A particle in an undecomino with two partitions

A · · ·
B C D E
F G H I
J K · ·

A to K are unit squares. Walls of zero thickness stand between G and H and between H and I. Bound the lowest eigenvalue λ of the continuum −∇² in the lettered region, with ψ = 0 on its walls. How much does λ rise when one square is removed?

Bounds, including those on each rise, are rounded outwards (lower ones down, upper ones up). Gaps and rises come from the printed bounds.

Enlarging the region lowers λ, so the enclosing 4×4 box gives λ ≥ π²(1/16 + 1/16) ≥ 1.233. Rounding it into a disc of the same area 11 also lowers it (Faber–Krahn), so λ ≥ 2.4048²π/11 ≥ 1.651. Along a wall-to-wall chord of length ℓ, the kinetic energy is at least π²/ℓ² per unit probability. Summed over the axis-parallel chords through a point, 1/ℓ² is 1/16 + 1/16 = 1/8 in B; 1/16 + 1/9 = 25/144 in C; 1/16 + 1/4 = 5/16 in D, E, F and J; 1/9 + 1/4 = 13/36 in G and K; 1/16 + 1 = 17/16 in A; 1/4 + 1 = 5/4 in H and I. So λ ≥ π²/8 ≥ 1.233.

The inscribed 2×3 rectangle BCFGJK gives λ ≤ 13π²/36 ≤ 3.565. A better trial state mixes the normalized ground states of three rectangles, each extended by zero: u₁ on BCFGJK (2×3, level 3.565), u₂ on ABFJ (1×4, level 10.49) and u₃ on BCDE (4×1, level 10.49). Where they overlap, (∫uᵢuⱼ, ∫∇uᵢ·∇uⱼ) is (0.534, 1.65) for u₁u₂; (0.214, 0.369) for u₁u₃; (0.139, 0.172) for u₂u₃. These are rounded to the safe side, and ψ = 50u₁ + 2u₂ + 3u₃ has ∫ψ² ≥ 2685.668 and ∫|∇ψ|² ≤ 9491.634, so λ ≤ 3.535.

Hersch's method gives each shared edge its own number p, and adds p∫ψ² over that edge to the energy on one side and −p∫ψ² on the other, which changes nothing in total. Each square then separates into intervals with these Robin coefficients at their ends (∞ at walls), and λ is at least the lowest square's level. The table gives each interval's two coefficients and its ground state, with rounded constants and coordinates measured within the square, and adds up the exact levels, each rounded down.

square | x ends: ground state | y ends: ground state | level ≥
A | (∞, ∞): sin(πx) | (−2.59, ∞): sinh(2.56(1−y)) | 9.86 − 6.55 = 3.31
B | (∞, 0.11): sin(1.64x) | (−0.43, 2.59): sin(0.773(1−y) + 0.29) | 2.68 + 0.59 = 3.27
C | (−0.11, 1.57): sin(0.921(1−x) + 0.53) | (−0.02, ∞): sin(1.56(1−y)) | 0.84 + 2.42 = 3.26
D | (−1.57, 1.71): sinh(1.56(1−x) + 1.6) | (2.59, ∞): sin(2.40(1−y)) | −2.45 + 5.73 = 3.28
E | (−1.71, ∞): sinh(1.57(1−x)) | (2.59, ∞): sin(2.40(1−y)) | −2.46 + 5.73 = 3.27
F | (∞, −0.11): sin(1.50x) | (0.73, 0.43): cos(1.02y − 0.62) | 2.24 + 1.04 = 3.28
G | (0.11, ∞): sin(1.64(1−x)) | (0.7, 0.02): cos(0.766y − 0.74) | 2.68 + 0.58 = 3.26
H | (∞, ∞): sin(πx) | (∞, −2.59): sinh(2.56y) | 9.86 − 6.55 = 3.31
I | (∞, ∞): sin(πx) | (∞, −2.59): sinh(2.56y) | 9.86 − 6.55 = 3.31
J | (∞, 0.02): sin(1.58x) | (∞, −0.73): sin(0.876y) | 2.50 + 0.76 = 3.26
K | (−0.02, ∞): sin(1.56(1−x)) | (∞, −0.7): sin(0.921y) | 2.42 + 0.84 = 3.26

Hence λ ≥ 3.26, set by C, G, J and K. Subdividing tightens this. Each row below uses the optimal p on its grid for the lower bound, and Rayleigh–Ritz with piecewise biquadratic functions for the upper one. Graded parts grow as 1:3:5:… from both ends.

parts per side | numbers p | functions | lower | upper | gap/upper | time
1 | 12 | 25 | 3.27 | 3.46 | 5.5% | 7 ms
2 equal | 68 | 137 | 3.318 | 3.414 | 2.8% | 20 ms
4 equal | 312 | 625 | 3.354 | 3.404 | 1.5% | 40 ms
8 equal | 1328 | 2657 | 3.375 | 3.400 | 0.74% | 0.1 s
8 graded | 1328 | 2657 | 3.385 | 3.397 | 0.35% | 0.1 s
16 graded | 5472 | 10945 | 3.3921 | 3.3953 | 0.094% | 0.7 s

The certificate's 3.26 closes 92% of the gap between Faber–Krahn's 1.651 and the upper bound 3.3953.

Removing a square can only raise λ. The same method encloses the new level, here for seven of the squares, favouring the well-occupied ones, beside the (uncertified) probability that each held before. Rises are measured from [3.3921, 3.3953].

removed | probability | lower | upper | rise
A | 0.2% | 3.460 | 3.465 | 1.9% to 2.2%
B, which cuts off A | 12% | 4.664 | 4.672 | 37% to 38%
C, which cuts off DEHI | 14% | 4.694 | 4.700 | 38% to 39%
E, which cuts off I | <0.1% | 3.393 | 3.399 | at most 0.21%
F | 28% | 6.742 | 6.808 | 98% to 101%
G | 29% | 7.401 | 7.454 | 117% to 120%
J | 8.0% | 4.246 | 4.262 | 25% to 26%